Width of the third band of the optical superlattice −cos 2x − 4 cos 6x − 3 cos 8x

An atom on the infinite line has H = −d²/dx² + V with V = −cos 2x − 4 cos 6x − 3 cos 8x, of period π, in recoil units. Bound the width of band 3, counting the lowest as 1.

Bounds are rounded outwards (lower ones down, upper ones up). Percentages, and bounds on the width for this V, come from the printed numbers.

V is even, so by Floquet theory gap n lies between the levels aₙ and bₙ that grow out of cos nx and sin nx. Band 3 runs from max(a₂, b₂) to min(a₃, b₃), and bounding all four as below shows that these are b₂ and a₃. Adding the amplitudes gives V ≥ v = −8.

b₂ is the lowest level among sin 2x, sin 4x, sin 6x, …, where
V sin 2x = 1.5 sin 4x + 1.5 sin 6x − 2 sin 8x − 1.5 sin 10x
V sin 4x = 1.5 sin 2x + 1.5 sin 4x − 0.5 sin 6x − 2 sin 10x − 1.5 sin 12x
V sin 6x = 1.5 sin 2x − 0.5 sin 4x − 0.5 sin 8x − 2 sin 12x − 1.5 sin 14x
Twice the mean of f(H − E)g, for f and g up to sin 6x, is the matrix

  [4 − E, 1.5, 1.5]
  [1.5, 17.5 − E, −0.5]
  [1.5, −0.5, 36 − E]

At E = 3.77 its pivots in Gaussian elimination (exact in sign) are 0.230, 3.95 and −4.34. As one is negative, min–max gives b₂ < 3.77. On the omitted waves H − E ≥ q² + v − E, where q ≥ 8 is the wave number. So the Schur complement is at least the matrix minus Σ uuᵀ/(q² + v − E), with u each wave's column of couplings. For the lower bound take E = 3.66:

omitted | u | denominator
sin 8x | (−2, 0, −0.5) | 64 − 8 − 3.66 = 52.34
sin 10x | (−1.5, −2, 0) | 100 − 8 − 3.66 = 88.34
sin 12x | (0, −1.5, −2) | 144 − 8 − 3.66 = 132.34
sin 14x | (0, 0, −1.5) | 196 − 8 − 3.66 = 184.34

The entries that change are
(1, 1): 0.34 − 4/52.34 − 2.25/88.34 ≈ 0.2381
(1, 2): 1.5 − 3/88.34 ≈ 1.4660
(1, 3): 1.5 − 1/52.34 ≈ 1.4809
(2, 2): 13.84 − 4/88.34 − 2.25/132.34 ≈ 13.7777
(2, 3): −0.5 − 3/132.34 ≈ −0.5227
(3, 3): 32.34 − 0.25/52.34 − 4/132.34 − 2.25/184.34 ≈ 32.2928

The pivots become 0.238, 4.75 and 3.52. As none is negative, b₂ ≥ 3.66.

a₃ is the second level among cos x, cos 3x, cos 5x, …, where
V cos x = −0.5 cos x − 0.5 cos 3x − 2 cos 5x − 3.5 cos 7x − 1.5 cos 9x
V cos 3x = −0.5 cos x − 2 cos 3x − 2 cos 5x − 2 cos 9x − 1.5 cos 11x
V cos 5x = −2 cos x − 2 cos 3x − 0.5 cos 7x − 2 cos 11x − 1.5 cos 13x
Up to cos 5x the matrix is

  [0.5 − E, −0.5, −2]
  [−0.5, 7 − E, −2]
  [−2, −2, 25 − E]

At E = 6.86 its pivots are −6.36, 0.179 and −0.169. As two are negative, a₃ < 6.86. For the lower bound take E = 6.77:

omitted | u | denominator
cos 7x | (−3.5, 0, −0.5) | 49 − 8 − 6.77 = 34.23
cos 9x | (−1.5, −2, 0) | 81 − 8 − 6.77 = 66.23
cos 11x | (0, −1.5, −2) | 121 − 8 − 6.77 = 106.23
cos 13x | (0, 0, −1.5) | 169 − 8 − 6.77 = 154.23

The entries that change are
(1, 1): −6.27 − 12.25/34.23 − 2.25/66.23 ≈ −6.66185
(1, 2): −0.5 − 3/66.23 ≈ −0.54530
(1, 3): −2 − 1.75/34.23 ≈ −2.05112
(2, 2): 0.23 − 4/66.23 − 2.25/106.23 ≈ 0.14842
(2, 3): −2 − 3/106.23 ≈ −2.02824
(3, 3): 18.23 − 0.25/34.23 − 4/106.23 − 2.25/154.23 ≈ 18.17045

The pivots become −6.66, 0.193 and 0.875. As only one is negative, a₃ ≥ 6.77.

So 3 ≤ a₃ − b₂ ≤ 3.2. With other numbers of waves in each sector:

waves | b₂ | a₃ | uncertainty/width | time
2 | [3.64, 3.84] | [6.65, 7.04] | 19% | 2 ms
3 | [3.668, 3.762] | [6.778, 6.859] | 5.6% | 2 ms
4 | [3.678, 3.698] | [6.779, 6.856] | 3.1% | 2 ms
5 | [3.67968, 3.68019] | [6.784, 6.812] | 0.92% | 2 ms
6 | [3.679712, 3.679738] | [6.78643, 6.78659] | 0.0060% | 2 ms
7 | [3.679712, 3.679738] | [6.786443, 6.786468] | 0.0016% | 2 ms
8 | [3.67971357, 3.67971449] | [6.786443, 6.786461] | 0.00061% | 2 ms

The width therefore lies in [3.10672851, 3.10674743], about 62% of the free value 9 − 4.

A band's Wannier function is centred on x = 0 if its two edges have the same parity, and on π/2 otherwise (Kohn, Zak). Certified with up to 24 waves, and rounded outwards:

band | bottom | top | centre
1 | a₀ ≥ −0.50 | a₁ ≤ −0.01 | 0
2 | b₁ ≥ 1.25 | a₂ ≤ 3.47 | π/2
3 | b₂ ≥ 3.67 | a₃ ≤ 6.79 | π/2
4 | b₃ ≥ 10.90 | a₄ ≤ 15.02 | π/2
5 | b₄ ≥ 17.58 | b₅ ≤ 25.16 | 0

Changing one amplitude:

amplitude of cos 8x | width of band 3
3 | [3.25, 3.26]
0 | [3.22, 3.23]
−1.5 | [3.17, 3.18]
−3 | [3.10, 3.11]
−6 | [2.90, 2.91]
−9 | [2.64, 2.65]